A two-dimensional donor in a disc with a harmonic potential and a Robin wall: local-energy bounds

In effective atomic units, H = −½∇² − 1/r + 0.0002r² acts in the 2D continuum region r < 10, with ∂ψ/∂r = −0.25ψ at r = 10. States go as e^(imφ). Bound E, the lowest level with m = −3, from both sides. Levels are counted within that sector.

Bounds are rounded outwards (lower ones down, upper ones up). Gaps come from the printed numbers.

Put r = 10x and write the radial function as r³ f(x). On 0 < x < 1,
  Hf = [−x f″ − 7f′ − (20 − 4x³)f]/(200x).
The boundary condition is f′(1) = −(11/2)f(1). If f > 0 inside, E lies between the extremes of the local energy e = Hf/f (Barta). For e to stay finite, f needs f′(0) = −(20/7)f(0) (the cusp).

For f = a₀ + a₁x + a₂x² that means 20a₀ + 7a₁ = 0 and 11a₀ + 13a₁ + 15a₂ = 0, so f = 35 − 100x + 61x². It has a zero between 0 and 3/4, since f(3/4) = −91/16, and gives no bound.

Degree 5 allows:
  f = 84 − 240x + 297x² − 205x³ + 80x⁴ − 14x⁵,
  f′ = −240 + 594x − 615x² + 320x³ − 70x⁴,
  f″ = 594 − 1230x + 960x² − 280x³,
  200x·Hf = 48x − 405x² + 1236x³ − 1790x⁴ + 1468x⁵ − 820x⁶ + 320x⁷ − 56x⁸,
  e = (48 − 405x + 1236x² − 1790x³ + 1468x⁴ − 820x⁵ + 320x⁶ − 56x⁷)/(16800 − 48000x + 59400x² − 41000x³ + 16000x⁴ − 2800x⁵).
Expand both polynomials in x^j(1 − x)^(7 − j):
j | numerator | denominator | ratio
0 | 48 | 16800 | 0.00286
1 | −69 | 69600 | −0.00099
2 | −186 | 124200 | −0.00150
3 | −5 | 124000 | −0.00004
4 | 248 | 74000 | 0.00335
5 | 137 | 26000 | 0.00527
6 | 10 | 5000 | 0.00200
7 | 1 | 400 | 0.00250
The denominators are positive, so f has no other zero and e is a weighted mean of the ratios. Rows 2 and 5 prove −0.00150 ≤ E ≤ 0.00527. Subdivision sharpens that to −0.00015 ≤ E ≤ 0.00318, with e least near x = 0.35.

Degree 6 does better:
  f = 343 − 980x + 1213x² − 861x³ + 388x⁴ − 111x⁵ + 16x⁶,
  f′ = −980 + 2426x − 2583x² + 1552x³ − 555x⁴ + 96x⁵,
  f″ = 2426 − 5166x + 4656x² − 2220x³ + 480x⁴,
  200x·Hf = 192x − 1013x² + 3072x³ − 5575x⁴ + 5920x⁵ − 3764x⁶ + 1552x⁷ − 444x⁸ + 64x⁹,
  e = (192 − 1013x + 3072x² − 5575x³ + 5920x⁴ − 3764x⁵ + 1552x⁶ − 444x⁷ + 64x⁸)/(68600 − 196000x + 242600x² − 172200x³ + 77600x⁴ − 22200x⁵ + 3200x⁶).
Expand both polynomials in x^j(1 − x)^(8 − j):
j | numerator | denominator | ratio
0 | 192 | 68600 | 0.00280
1 | 523 | 352800 | 0.00148
2 | 1357 | 791400 | 0.00171
3 | 2336 | 1009000 | 0.00232
4 | 2110 | 797600 | 0.00265
5 | 903 | 399800 | 0.00226
6 | 213 | 124000 | 0.00172
7 | 50 | 21600 | 0.00231
8 | 4 | 1600 | 0.00250
Rows 1 and 0 prove 0.00148 ≤ E ≤ 0.00280. Subdivision sharpens that to 0.00195 ≤ E ≤ 0.00280, with e least near x = 0.28.

The next level in the sector is Δ ≈ 0.174 higher. Polynomials fitted to flatten e about a numerical solution's energy, checked exactly, give:
degree | lower | upper | gap/Δ | seconds
4 | −0.005 | 0.012 | 0.098 | 0.007
6 | 0.00204 | 0.00240 | 0.0021 | 0.01
8 | 0.0022116 | 0.0022176 | 3.4e-5 | 0.01
10 | 0.002214543 | 0.002214585 | 2.4e-7 | 0.02

At E ≈ 0.002215 the eigenfunction's series begins 1 − 2.86x + 3.54x² − 2.58x³ + 1.35x⁴ − 0.678x⁵, and f/343 begins 1 − 2.86x + 3.54x² − 2.51x³ + 1.13x⁴ − 0.324x⁵. The printed f of degree 6 has ⟨r⟩ ≈ 7.367, against 7.366 for the eigenfunction (both uncertified). Its bounds are 0.0049 Δ apart, while its mean energy is only 9.3e-8 Δ above E (from unrounded values).

Local-energy bounds on the lowest level at four values of m:
m | lower | upper
0 | −1.99993 | −1.99992
1 | −0.22018 | −0.22017
2 | −0.06951 | −0.06950
3 | 0.00221 | 0.00222
So E lies above the lowest levels of m = 0, 1 and 2.